Energy bounds for the spin-½ XXZ chain with bonds from the substitution A → AB, B → AABA

An infinite chain has spins Sₙ of length ½ (ħ = 1). A bond of type A adds SˣₙSˣₙ₊₁ + SʸₙSʸₙ₊₁ + 0.5 SᶻₙSᶻₙ₊₁ to H, and one of type B adds 0.75 (SˣₙSˣₙ₊₁ + SʸₙSʸₙ₊₁) + 0.375 SᶻₙSᶻₙ₊₁. The letters are those of the infinite word that A → AB, B → AABA generates. Bound the ground-state energy per site, e.

Bounds are rounded outwards (lower ones down, upper ones up). Gaps come from the printed bounds.

The word begins ABAABAABABAABAABABAABAAB. The letter counts transform by [[1, 3], [1, 1]], with leading eigenvalue 1 + √3, so A and B have frequencies (3 − √3)/2 and (−1 + √3)/2. Counting longer words in the substituted ones gives theirs likewise. Share each term equally among the windows of three spins that hold it. H is the sum of the windows' operators, so e is at least the mean of their lowest levels.

bonds | frequency | operator | lowest level
AA | 2 − √3 | 0.5 (Sˣ₁Sˣ₂ + Sʸ₁Sʸ₂) + 0.25 Sᶻ₁Sᶻ₂ + 0.5 (Sˣ₂Sˣ₃ + Sʸ₂Sʸ₃) + 0.25 Sᶻ₂Sᶻ₃ | −(1 + √33)/16 ≈ −0.4215
AB | (−1 + √3)/2 | 0.5 (Sˣ₁Sˣ₂ + Sʸ₁Sʸ₂) + 0.25 Sᶻ₁Sᶻ₂ + 0.375 (Sˣ₂Sˣ₃ + Sʸ₂Sʸ₃) + 0.1875 Sᶻ₂Sᶻ₃ | −0.3740
BA | (−1 + √3)/2 | 0.375 (Sˣ₁Sˣ₂ + Sʸ₁Sʸ₂) + 0.1875 Sᶻ₁Sᶻ₂ + 0.5 (Sˣ₂Sˣ₃ + Sʸ₂Sʸ₃) + 0.25 Sᶻ₂Sᶻ₃ | −0.3740

So e ≥ −0.3868.

On five spins equal shares give −0.3728. Shares may depend on the word, if they still add up along the chain. These optimized and rounded ones do better:

bonds | frequency | operator | lowest level
AABA | 2 − √3 | 0.2 (Sˣ₁Sˣ₂ + Sʸ₁Sʸ₂) + 0.1 Sᶻ₁Sᶻ₂ + 0.3 (Sˣ₂Sˣ₃ + Sʸ₂Sʸ₃) + 0.2 Sᶻ₂Sᶻ₃ + 0.2 (Sˣ₃Sˣ₄ + Sʸ₃Sʸ₄) + 0.1 Sᶻ₃Sᶻ₄ + 0.15 (Sˣ₄Sˣ₅ + Sʸ₄Sʸ₅) + 0.05 Sᶻ₄Sᶻ₅ | −0.3428
ABAA | 2 − √3 | 0.15 (Sˣ₁Sˣ₂ + Sʸ₁Sʸ₂) + 0.05 Sᶻ₁Sᶻ₂ + 0.25 (Sˣ₂Sˣ₃ + Sʸ₂Sʸ₃) + 0.15 Sᶻ₂Sᶻ₃ + 0.3 (Sˣ₃Sˣ₄ + Sʸ₃Sʸ₄) + 0.2 Sᶻ₃Sᶻ₄ + 0.2 (Sˣ₄Sˣ₅ + Sʸ₄Sʸ₅) + 0.1 Sᶻ₄Sᶻ₅ | −0.3630
ABAB | (−5 + 3√3)/2 | 0.15 (Sˣ₁Sˣ₂ + Sʸ₁Sʸ₂) + 0.05 Sᶻ₁Sᶻ₂ + 0.25 (Sˣ₂Sˣ₃ + Sʸ₂Sʸ₃) + 0.1 Sᶻ₂Sᶻ₃ + 0.35 (Sˣ₃Sˣ₄ + Sʸ₃Sʸ₄) + 0.2 Sᶻ₃Sᶻ₄ + 0.15 (Sˣ₄Sˣ₅ + Sʸ₄Sʸ₅) + 0.075 Sᶻ₄Sᶻ₅ | −0.3580
BAAB | 2 − √3 | 0.15 (Sˣ₁Sˣ₂ + Sʸ₁Sʸ₂) + 0.05 Sᶻ₁Sᶻ₂ + 0.35 (Sˣ₂Sˣ₃ + Sʸ₂Sʸ₃) + 0.15 Sᶻ₂Sᶻ₃ + 0.35 (Sˣ₃Sˣ₄ + Sʸ₃Sʸ₄) + 0.15 Sᶻ₃Sᶻ₄ + 0.15 (Sˣ₄Sˣ₅ + Sʸ₄Sʸ₅) + 0.075 Sᶻ₄Sᶻ₅ | −0.3853
BABA | (−5 + 3√3)/2 | 0.15 (Sˣ₁Sˣ₂ + Sʸ₁Sʸ₂) + 0.1 Sᶻ₁Sᶻ₂ + 0.35 (Sˣ₂Sˣ₃ + Sʸ₂Sʸ₃) + 0.2 Sᶻ₂Sᶻ₃ + 0.2 (Sˣ₃Sˣ₄ + Sʸ₃Sʸ₄) + 0.1 Sᶻ₃Sᶻ₄ + 0.15 (Sˣ₄Sˣ₅ + Sʸ₄Sʸ₅) + 0.05 Sᶻ₄Sᶻ₅ | −0.3490

So e ≥ −0.3617.

From above, cut the chain into blocks in symmetrized ground states, so that cut bonds average to zero. For example, open blocks have ground energies −0.625 for A, −0.469 for B, −1.216 for AAB, −1.308 for ABA and −1.082 for BAB. Optimized cuts give e ≤ −0.291 for blocks of up to 2 spins, −0.314 for 4, −0.326 for 6, −0.332 for 8, −0.333 for 10, −0.336 for 12 and −0.337 for 14. With up to six, the main blocks are AABAA (80% of the spins) and A (20%). After 7 substitutions A and B become blocks of 896 and 1552 spins that tile the chain with the frequencies of A and B. On them, matrix-product states of bond dimension 16 have energies of at most −308.31 and −534.03, so the mean energy over the mean length gives e ≤ −0.34409.

In the optimized lower bounds below, each window may pass to the next any operator on their common spins, which can beat the shares printed above. A gap is the distance to −0.34409, as a fraction of |e| ≈ 0.34409.

spins | words | equal shares | gap | optimized | gap | time
3 | 3 | −0.3868 | 12% | −0.3868 | 12% | 0.07 s
4 | 4 | −0.413 | 20% | −0.384 | 12% | 0.2 s
5 | 5 | −0.3728 | 8.3% | −0.361 | 4.9% | 0.2 s
6 | 6 | −0.384 | 12% | −0.360 | 4.6% | 0.7 s
7 | 7 | −0.366 | 6.4% | −0.3526 | 2.5% | 6 s

Hence −0.3526 ≤ e ≤ −0.34409. The lower bound comes from the optimized windows of seven spins in this table, by a separate certificate that is not printed.